Three-spin clusters in a Heisenberg magnet on two triangles that share a side

Site i has spin sᵢ and spin vector Sᵢ (ħ = 1). Enclose the lowest eigenvalue E₀ of
  (a) H = S₁·S₂ + S₁·S₃ + 5S₂·S₃ + S₂·S₄ + S₃·S₄, with all spins 1/2
  (b) H = 5S₁·S₂ + 3S₁·S₃ + S₂·S₃ + 3S₂·S₄ + 5S₃·S₄, with all spins 1/2
  (c) H = 2S₁·S₂ + 2S₁·S₃ + S₂·S₃ + 2S₂·S₄ + 2S₃·S₄, with all spins 1/2

Bounds are rounded outwards (lower ones down, upper ones up). Percentages come from the rounded numbers as printed.

(a) Giving each term its own lowest eigenvalue, E₀ ≥ −27/4. On the doublets of three spins ½, the swaps 2Sᵢ·Sⱼ + ½ act as reflections in mirrors 60° apart. So a cluster with couplings u, v, w has the levels −(u + v + w)/4 ± R/2, with R² = u² + v² + w² − uv − uw − vw, and a quartet at (u + v + w)/4. Split H into these parts:
  3S₂·S₃ ≥ −9/4
  S₁·S₂ + S₁·S₃ + S₂·S₃ has R² = 1 + 1 + 1 − 1 − 1 − 1 = 0, minimum −3/4
  S₂·S₃ + S₂·S₄ + S₃·S₄ has R² = 0, minimum −3/4
The shared terms add up: 3 + 1 + 1 = 5 for S₂·S₃. So E₀ ≥ −15/4 = −3.75.

For an upper bound, take the state with
  the singlet S₂·S₃ = −3/4
  S₁ᶻ = S₄ᶻ = 1/2
A bond between separate factors of the state gives ⟨Sᵢᶻ⟩⟨Sⱼᶻ⟩. This gives ⟨H⟩ = 5·(−3/4) = −15/4 = −3.75. The bounds meet, so E₀ = −15/4 = −3.75.

(b) Term by term, E₀ ≥ −51/4. Split H into these parts:
  5S₁·S₂ + (5/2)S₁·S₃ has R² = 25 + 25/4 − 25/2 = 75/4, minimum −15/8 − 5√3/4
  (1/2)S₁·S₃ + (3/4)S₃·S₄ has R² = 1/4 + 9/16 − 3/8 = 7/16, minimum −5/16 − √7/8
  S₂·S₃ + 3S₂·S₄ + (17/4)S₃·S₄ has R² = 1 + 9 + 289/16 − 3 − 17/4 − 51/4 = 129/16, minimum −33/16 − √129/8
Here 5/2 + 1/2 = 3 for S₁·S₃; 3/4 + 17/4 = 5 for S₃·S₄. So E₀ ≥ −8.1656.

For an upper bound, take 2a + b, where a = (1,2)(3,4), b = (1,3)(2,4) are products of singlets (↑↓ − ↓↑)/√2. Between two of them, Sᵢ·Sⱼ is −3/4 or 3/4 times the overlap if their bonds link i to j in an odd or even number of steps, and otherwise 0. So
  ⟨a|H|a⟩ = (3/4)(−5 − 5) = −15/2
  ⟨a|b⟩ = 1/2, ⟨a|H|b⟩ = (3/8)(−5 − 3 + 1 − 3 − 5) = −45/8
  ⟨b|H|b⟩ = (3/4)(−3 − 3) = −9/2
and ⟨H⟩ = [4·(−15/2) + 4·(−45/8) − 9/2]/[4 + 4·(1/2) + 1] = −57/7 ≤ −8.1428.

Hence −8.1656 ≤ E₀ ≤ −8.1428, a gap of 0.28% of the trial energy's depth below the spectrum's mean (at 0). Numerically (uncertified) E₀ ≈ −8.1551, so the upper bound has 54% of the slack.

(c) Term by term, E₀ ≥ −27/4. Split H into these parts:
  2S₁·S₂ + 2S₁·S₃ has R² = 4 + 4 − 4 = 4, minimum −2
  S₂·S₃ + 2S₂·S₄ + 2S₃·S₄ has R² = 1 + 4 + 4 − 2 − 2 − 4 = 1, minimum −7/4
So E₀ ≥ −15/4 = −3.75.

For an upper bound, take the state with
  S₁ + S₄ (spin 1) and S₂ + S₃ (spin 1) coupled to spin 0, with scalar product −2
In a group of sites at its largest spin p, Sᵢ acts as sᵢ/p times the group's spin, and an inner bond gives sᵢsⱼ. This gives ⟨H⟩ = 2·(−1/2) + 2·(−1/2) + 1/4 + 2·(−1/2) + 2·(−1/2) = −15/4 = −3.75. The bounds meet, so E₀ = −15/4 = −3.75.